Bottom of the lowest band, from local energies, in a body-centred cubic lattice with space group Im3̄m

A particle in the infinite continuum has H = −∇² + V, where

V = 0.3 C₁ − 0.4 C₂ − C₃
C₁ = cos(x + y) + cos(x − y) + cyclic
C₂ = cos 2x + cos 2y + cos 2z
C₃ = cos 2x cos y cos z + cyclic

Lengths are in units of a/2π and energies of (2πħ/a)²/2m, for a cube of side a. Reciprocal vectors G = (h, j, l) have integer entries with h + j + l even, and |G|² = h² + j² + l². Bound the least energy E₀, which is measured from V's mean. “+ cyclic” adds the two images, under x → y → z → x, of all the terms before it in its sum.

Bounds are rounded outwards (lower ones down, upper ones up). Percentages come from the printed numbers.

Term by term V ≥ −(0.3×6 + 0.4×3 + 1×3) = −6, and subdividing the cell proves V ≥ v = −2.41. To improve on E₀ ≥ −2.41, write H = (∇ + ∇S)†·(∇ + ∇S) + ε, with S real and periodic. Here ε = V + ∇²S − |∇S|² is the local energy of exp(−S). The first term is nonnegative and annihilates exp(−S), so min ε ≤ E₀ ≤ max ε (Barta).

Build S from C₁, C₂ and C₃. Each symmetrized wave C below has −∇²C = tC, so its coefficient in ∇Cᵢ·∇Cⱼ is that in CᵢCⱼ times (tᵢ + tⱼ − t)/2.

wave | t | size at most
C₁ | 2 | 6
C₂ | 4 | 3
C₃ | 6 | 3
C₄ = cos(2x + 2y) + cos(2x − 2y) + cyclic | 8 | 6
C₅ = cos 3x cos y + cos 3x cos z + cyclic | 10 | 6
C₆ = cos 2x cos 2y cos 2z | 12 | 1
C₇ = cos 3x cos 2y cos z + cos 3x cos y cos 2z + cyclic | 14 | 6
C₈ = cos 4x + cos 4y + cos 4z | 16 | 3
C₉ = cos 4x cos y cos z + cyclic | 18 | 3
C₁₀ = cos(3x + 3y) + cos(3x − 3y) + cyclic | 18 | 6
C₁₁ = cos 4x cos 2y + cos 4x cos 2z + cyclic | 20 | 6
C₁₂ = cos 3x cos 3y cos 2z + cyclic | 22 | 3
C₁₃ = cos 4x cos 2y cos 2z + cyclic | 24 | 3

C₁² = 3 + 2 C₁ + 2 C₂ + 4 C₃ + (1/2) C₄, so |∇C₁|² = 6 + 2 C₁ − 4 C₃ − C₄
C₁C₂ = C₁ + 2 C₃ + C₅, so ∇C₁·∇C₂ = 2 C₁ − 2 C₅
C₁C₃ = (1/2) C₁ + (1/2) C₂ + C₃ + (1/2) C₄ + (1/2) C₅ + (3/2) C₆ + (1/2) C₇, so ∇C₁·∇C₃ = (3/2) C₁ + C₂ + C₃ − (1/2) C₅ − 3 C₆ − (3/2) C₇
C₂² = 3/2 + C₄ + (1/2) C₈, so |∇C₂|² = 6 − 2 C₈
C₂C₃ = (1/4) C₁ + C₃ + (1/2) C₇ + (1/2) C₉, so ∇C₂·∇C₃ = C₁ + 2 C₃ − C₇ − 2 C₉
C₃² = 3/8 + (1/8) C₁ + (1/4) C₂ + (1/4) C₃ + (1/16) C₄ + (1/4) C₅ + (1/4) C₇ + (1/8) C₈ + (1/8) C₁₀ + (1/8) C₁₁ + (1/4) C₁₂ + (1/8) C₁₃, so |∇C₃|² = 9/4 + (5/8) C₁ + C₂ + (3/4) C₃ + (1/8) C₄ + (1/4) C₅ − (1/4) C₇ − (1/4) C₈ − (3/8) C₁₀ − (1/2) C₁₁ − (5/4) C₁₂ − (3/4) C₁₃

For S = s₁C₁ + s₂C₂ + s₃C₃, ε has mean −6 s₁² − 6 s₂² − 2.25 s₃², and its terms include C₁ times 0.3 − 2 s₁ − 2 s₁² − 4 s₁s₂ − 3 s₁s₃ − 2 s₂s₃ − 0.625 s₃², C₂ times −0.4 − 4 s₂ − 2 s₁s₃ − s₃² and C₃ times −1 − 6 s₃ + 4 s₁² − 2 s₁s₃ − 4 s₂s₃ − 0.75 s₃².

The coefficients 0.15, −0.1 and −1/6 would make ∇²S cancel V. Tuned for a term-by-term estimate, S = 0.17 C₁ − 0.093 C₂ − 0.15 C₃ gives
ε = −0.275919 − 0.0000225 C₁ + 0.0005 C₂ − 0.006075 C₃ + 0.0260875 C₄ − 0.094365 C₅ − 0.153 C₆ − 0.042975 C₇ + 0.022923 C₈ + 0.0558 C₉ + 0.0084375 C₁₀ + 0.01125 C₁₁ + 0.028125 C₁₂ + 0.016875 C₁₃.
The waves add up to at most 1.6428 in size, so E₀ ≥ −1.919.

Tuned for the true minimum, S = 0.13 C₁ − 0.083 C₂ − 0.14 C₃ gives
ε = −0.186834 + 0.06847 C₁ − 0.0512 C₂ − 0.11718 C₃ + 0.01445 C₄ − 0.06626 C₅ − 0.1092 C₆ − 0.02646 C₇ + 0.018678 C₈ + 0.04648 C₉ + 0.00735 C₁₀ + 0.0098 C₁₁ + 0.0245 C₁₂ + 0.0147 C₁₃.
At (0, 0, 0), ε ≈ −0.444, and subdivision proves −0.452 ≤ ε ≤ 0.21 everywhere.

Since min ε is concave in S, it can be maximized numerically, and then proved by subdivision. The listed waves join S in order of their terms' sizes in the last ε above. The shortfall is measured from the upper end of −0.2607 ≤ E₀ ≤ −0.2606, which Ritz's method and a Schur complement give in 838 fully symmetric functions (the ground state is positive, so it has that symmetry).

waves in S | rounded coefficients of C₁, C₂, C₃ | E₀ ≥ | relative shortfall | time
C₁, C₂ and C₃ | 0.13, −0.082, −0.14 | −0.451 | 73% | 0.9 s
+ C₅, C₇ | 0.15, −0.081, −0.14 | −0.359 | 38% | 0.5 s
+ C₄, C₆, C₉ | 0.15, −0.094, −0.17 | −0.296 | 14% | 0.6 s
+ C₈, C₁₀, C₁₁, C₁₂, C₁₃ | 0.16, −0.091, −0.15 | −0.277 | 6.3% | 0.7 s

The dual of the first row minimizes the energy over densities subject only to the uncertainty relation ⟨−∇²⟩ ≥ ⟨C₁⟩²/⟨6 + 2 C₁ − 4 C₃ − C₄⟩ and those for other mixtures of C₁, C₂ and C₃. These means are uncertified:

mean of | relaxed density | ground state
C₁ | −1.1 | −0.8
C₂ | 0.41 | 0.32
C₃ | 0.27 | 0.12
−∇² | 0.32 | 0.25

Second-order perturbation theory gives −0.3²×3/2 − 0.4²×(3/2)/4 − 1²×(3/8)/6 ≈ −0.2575, which is provably too high, by about 1.2% of |E₀|.